Bounds on ground-state correlations in the extended Hubbard model of poly(1,3-cyclobutadienylene)

An infinite chain of C4H2 units is modelled by one π orbital on each of the sites A, B, C, D (carbon). Each cell's bonds, with the far end's cell offset in brackets, are of two types:
  α: A–B, A–D, B–C, C–D, with t = 2.4
  β: C–A(1), with t = 2.2
Coordination numbers are 3 for A and C, and 2 for B and D.

  H = Σ_bonds [−t T_ij + V q_i q_j] + Σ_sites (U/2) q_i²,

with T_ij = Σ_σ (c†_iσ c_jσ + h.c.) and q_i = n_i − 1. Here V = 3 and U = 10. Energies are in eV. There are n = 5/4 electrons per site, or 5 per cell (the neutral chain has 4 per cell, so it is doped), and e is the ground-state energy per site. What can be proved about ⟨q(A0)²⟩ and ⟨S(C0)·S(A1)⟩, with S_i the spin at i, and about other local means, in any ground state averaged over the translations and point symmetries of H? Sites are named by position, so B1 is site B of cell 1.

Bounds and proved ranges are rounded outwards (lower ends down, upper ends up). Percentages and ratios come from the printed numbers.

Averaging also over spin rotations changes none of the means bounded here. The state's expectation values (moments) have the given density, and obey four more kinds of constraint. Minimizing and maximizing a mean over all symmetric moments that do so is a semidefinite program, whose dual certifies the range.

Positivity: ⟨O†O⟩ ≥ 0 for every O on one bond, and for all linear combinations of the following. Operators are taken from windows: those of radius 0 to 3, counted in bonds, around the site B0 hold 1, 3, 6 and 10 sites. The largest supplies c_i; b_i. That of radius 2 supplies S_i; {n_i, n_i²}; c_i c_i; c†_i c_j; c_i c_j; ñ_i c_j; S_i c_j; c†_i c_j c_j; S_i S_j. Here a pair i, j is a bond; ñ_i = n_i − 1; b_iσ = (2n_i,−σ − 1)c_iσ. Adjoints and all spin components are included. Positivity is also imposed for all O on the sites B0 C0 D0 A1. These involve 817 moments and give e ≥ −1.108.

Energy: a ground state lies below every trial state. Uncorrelated sites, filled at random so as to minimize just the on-site terms, have energy 95/64. A Hartree–Fock state in a tripled cell (local spins up to 0.34, a net spin of 0.04 per site, densities that differ by up to 0.56 on equivalent sites) gives e ≤ −0.631. Matrix-product states of bond dimension 16, 40 and 100 give e ≤ −0.851, −0.868 and −0.871. So the moments' energy is held below −0.871.

Stationarity: ⟨[H, O]⟩ = 0 for every number-conserving O. A search among O of low degree gave 14 independent equations with no new moments, raising the bound to −1.090. An example follows. We write X_ij = Σ_σ (c†_iσ c_jσ + h.c.)(n_i,−σ − ½).
O = Σ_σ c†_iσ c_jσ − h.c., with i = B1, j = A1, gives after merging equivalent terms
  −4.8⟨q(A1)⟩ + 4.8⟨q(B1)⟩ − 7⟨X(A1,B1)⟩ + 7⟨X(B1,A1)⟩ − 2.4⟨T(A1,C1)⟩ + 2.4⟨T(B1,D1)⟩ + 2.2⟨T(C0,B1)⟩ + 3⟨q(A1) T(B1,C1)⟩ − 3⟨q(B1) T(A1,D1)⟩ − 3⟨q(C0) T(A1,B1)⟩ = 0.
From the best trial state's unrounded means these terms are about −0.211, 2.189, −0.099, 2.130, −0.124, −2.115, −0.039, 0.041, −1.633 and −0.137, with sum 0.002. Without stationarity, the moments found at the lowest and highest ⟨q(A0)²⟩ make it 0.39 and −0.02.

Stability: the state is a ground state of H − μN for some chemical potential μ, so ⟨O†[H − μN, O]⟩ ≥ 0. This is imposed for linear combinations of one-site operators from the window of radius 2. Since μ is unknown, they have to conserve N. For Hermitian O it is the sum rule ⟨[O, [H, O]]⟩ ≥ 0:
  O = q(A1) gives 4.8⟨T(A1,B1)⟩ + 2.2⟨T(C0,A1)⟩ ≥ 0.

The table has the proved ranges as constraints are added, and then as some are weakened again.
constraints | ⟨q(A0)²⟩ | ⟨S(C0)·S(A1)⟩ | seconds
single bonds and energy | 0.053 to 0.916 | −0.711 to 0.226 | 0.2
positivity and energy | 0.198 to 0.634 | −0.413 to 0.095 | 23
+ stationarity | 0.273 to 0.574 | −0.369 to 0.083 | 22
+ stability | 0.273 to 0.574 | −0.369 to 0.083 | 22
all four, with the mean-field ceiling −0.631 | 0.225 to 0.653 | −0.439 to 0.150 | 23
no energy ceiling | 0.000 to 1.000 | −0.648 to 0.250 | 19
no energy ceiling and no stability | 0.000 to 1.000 | −0.648 to 0.250 | 18
For ⟨q(A0)²⟩, stationarity narrows the range by 31%. With no ceiling it is 3.3 times as wide. For ⟨S(C0)·S(A1)⟩, stationarity narrows the range by 11%. With no ceiling it is 2.0 times as wide.

With all constraints, and P_ij = c†_i↑ c†_i↓ c_j↓ c_j↑ + h.c., the proved ranges are these, beside uncertified values.
mean | bonds apart | proved range | best trial state | mean field
⟨q(A0)⟩ | 0 | −0.025 to 0.345 | 0.044 | 0.113
⟨q(B0)⟩ | 0 | 0.155 to 0.525 | 0.456 | 0.387
⟨q(A0)²⟩ | 0 | 0.273 to 0.574 | 0.351 | 0.439
⟨q(B0)²⟩ | 0 | 0.249 to 0.608 | 0.493 | 0.525
⟨T(A0,B0)⟩ | 1 | 0.710 to 0.972 | 0.872 | 0.895
⟨T(C0,A1)⟩ | 1 | 0.355 to 1.360 | 0.946 | 0.868
⟨T(B0,A1)⟩ | 2 | −0.370 to 0.189 | −0.018 | −0.092
⟨T(B0,D0)⟩ | 2 | −1.010 to 0.135 | −0.881 | −0.559
⟨S(C0)·S(A1)⟩ | 1 | −0.369 to 0.083 | −0.189 | −0.108
⟨S(A0)·S(B0)⟩ | 1 | −0.224 to −0.012 | −0.107 | −0.096
⟨S(B0)·S(D0)⟩ | 2 | −0.344 to 0.138 | −0.187 | 0.001
⟨S(A0)·S(C0)⟩ | 2 | −0.282 to 0.250 | 0.052 | 0.027
⟨q(A0) q(B0)⟩ | 1 | −0.218 to −0.002 | −0.093 | −0.109
⟨q(C0) q(A1)⟩ | 1 | −0.405 to 0.060 | −0.118 | −0.118
⟨q(B0) q(D0)⟩ | 2 | −0.054 to 0.325 | 0.164 | 0.133
⟨P(A0,B0)⟩ | 1 | −0.018 to 0.132 | 0.055 | 0.097

The sign of the spin correlation is antiferromagnetic for ⟨S(A0)·S(B0)⟩, and left open for ⟨S(C0)·S(A1)⟩, ⟨S(B0)·S(D0)⟩ and ⟨S(A0)·S(C0)⟩. The ranges exclude none of the mean-field values. The energy itself is known to 9.3% of the 2.355 gained over the uncorrelated sites: −1.090 ≤ e ≤ −0.871 eV.